Free energy of the hard-core lattice gas on the square lattice with two types of bond

The infinite square lattice has a site at each integer (x,y). Sites that differ by (1,0) share a bond of type 1, and those that differ by (0,1) share a bond of type 2. Each site holds n = 0 or 1 particles. The Boltzmann weight has a factor (1 − nᵢnⱼ) for each bond of type 1, (1/8)^(nᵢnⱼ) for each bond of type 2 and 4^nᵢ for each site. Bound κ = lim Z^(1/N), where Z sums these weights on a rectangle of N sites with free boundaries. The free energy per site is −kT ln κ.

Bounds are rounded outwards (lower ones down, upper ones up). Gaps and percentages come from the printed numbers.

Let λₙ and μₙ be the growth factors of Z per row on an open strip and on a cylinder, with rows of n sites along y. Building Z column by column instead uses a matrix S that is symmetric, because the weights are mirror symmetric. Rayleigh's principle for S, with half of a strip as trial vector, gives κ^(n−m) ≥ λₙ/λₘ for odd m < n, and tr Sⁿ gives κⁿ ≤ μₙ for even n (Calkin–Wilf).

Each growth factor is the top eigenvalue of a transfer matrix T. Rows equivalent under spatial symmetry form one class. Entry (i, j) sums the weights of all rows of class j that can follow one of class i. Rows that are forbidden, or that nothing can follow, are left out.

Strip of 1, on 0, 1: T = [1 4; 1 0], so λ₁ = (1 + √17)/2 ≈ 2.5616.
Strip of 2, on 00, 01, 11: T = [1 8 2; 1 4 0; 1 0 0] has the characteristic factor x³ − 5x² − 6x + 8, so λ₂ ≈ 5.7970.
Cylinder of 2, joined both ways round, on 00, 01, 11: 4T = [4 32 1; 4 16 0; 4 0 0] has the characteristic factor x³ − 20x² − 68x + 64, so μ₂ ≈ 5.7132.
Strip of 3, on 000, 001, 010, 011, 101, 111: T = [1 8 4 4 16 1; 1 4 4 2 0 0; 1 8 0 0 16 0; 1 4 0 0 0 0; 1 0 4 0 0 0; 1 0 0 0 0 0] maps (92, 43, 66, 20, 27, 7) to (1219, 568, 868, 264, 356, 92), so 92/7 ≤ λ₃ ≤ 1219/92. Numerically, λ₃ ≈ 13.192.
Cylinder of 3, on 000, 001, 011, 111: 8T = [8 96 48 1; 8 64 16 0; 8 32 0 0; 8 0 0 0] maps (21, 13, 7, 2) to (1754, 1112, 584, 168), so 584/7 ≤ 8μ₃ ≤ 1112/13. Numerically, μ₃ ≈ 10.625.
Strip of 4, on 0000, 0001, 0010, 0011, 0101, 0110, 0111, 1001, 1011, 1111: 2T = [2 16 16 8 64 4 4 32 32 1; 2 8 16 4 32 4 2 0 0 0; 2 16 8 4 32 0 0 32 16 0; 2 8 8 4 0 0 0 0 0 0; 2 8 8 0 32 0 0 0 0 0; 2 16 0 0 0 0 0 32 0 0; 2 8 0 0 0 0 0 0 0 0; 2 0 16 0 0 4 0 0 0 0; 2 0 8 0 0 0 0 0 0 0; 2 0 0 0 0 0 0 0 0 0] maps (60, 31, 38, 12, 24, 17, 6, 13, 7, 2) to (3590, 1872, 2264, 720, 1440, 1032, 368, 796, 424, 120), so 2264/38 ≤ 2λ₄ ≤ 368/6. Numerically, λ₄ ≈ 30.021.
Cylinder of 4, on 0000, 0001, 0011, 0101, 0111, 1111: 16T = [16 256 128 512 64 1; 16 192 64 256 16 0; 16 128 32 0 0 0; 16 128 0 256 0 0; 16 64 0 0 0 0; 16 0 0 0 0 0] maps (140, 84, 31, 67, 17, 5) to (63109, 37776, 13984, 30144, 7616, 2240), so 7616/17 ≤ 16μ₄ ≤ 13984/31. Numerically, μ₄ ≈ 28.120.

Each eigenvalue lies between a Rayleigh quotient and the largest ratio (Tv)ᵢ/vᵢ of a positive vector (Collatz–Wielandt), and what follows uses those enclosures unrounded, or the exact values. The table skips some odd n, takes the best m, and gives the least gap so far in ln κ over the estimated entropy, Δ ≈ 0.35 per site.
n | m | κ ≥ | κ ≤ | gap/Δ | time
2 | 1 | 2.2630 | 2.3903 | 16% | <0.01 s
3 | 1 | 2.2693 | – | 15% | <0.01 s
4 | 3 | 2.2757 | 2.3028 | 3.4% | <0.01 s
5 | 3 | 2.2759 | – | 3.4% | <0.01 s
6 | 5 | 2.2762 | 2.2871 | 1.4% | <0.01 s
8 | 7 | 2.2764 | 2.2818 | 0.68% | <0.01 s
10 | 9 | 2.2765 | 2.2795 | 0.38% | 0.01 s
12 | 11 | 2.2765 | 2.2784 | 0.24% | 0.04 s
14 | 13 | 2.2765 | 2.2777 | 0.15% | 0.2 s
16 | 15 | 2.27659 | 2.27730 | 0.089% | 0.7 s

Parity matters here: μ₃^(1/3) = 2.198 is below κ. Strips and cylinders with rows along x give 2.2764 ≤ κ ≤ 2.2818 up to n = 10.

Altogether 0.82267 ≤ ln κ ≤ 0.82300. Averaging each interaction independently, like Pauling, gives κ ≈ 5 × 11/25 × 9/25 = 0.79200, whose logarithm lies 302% of Δ below the lower bound.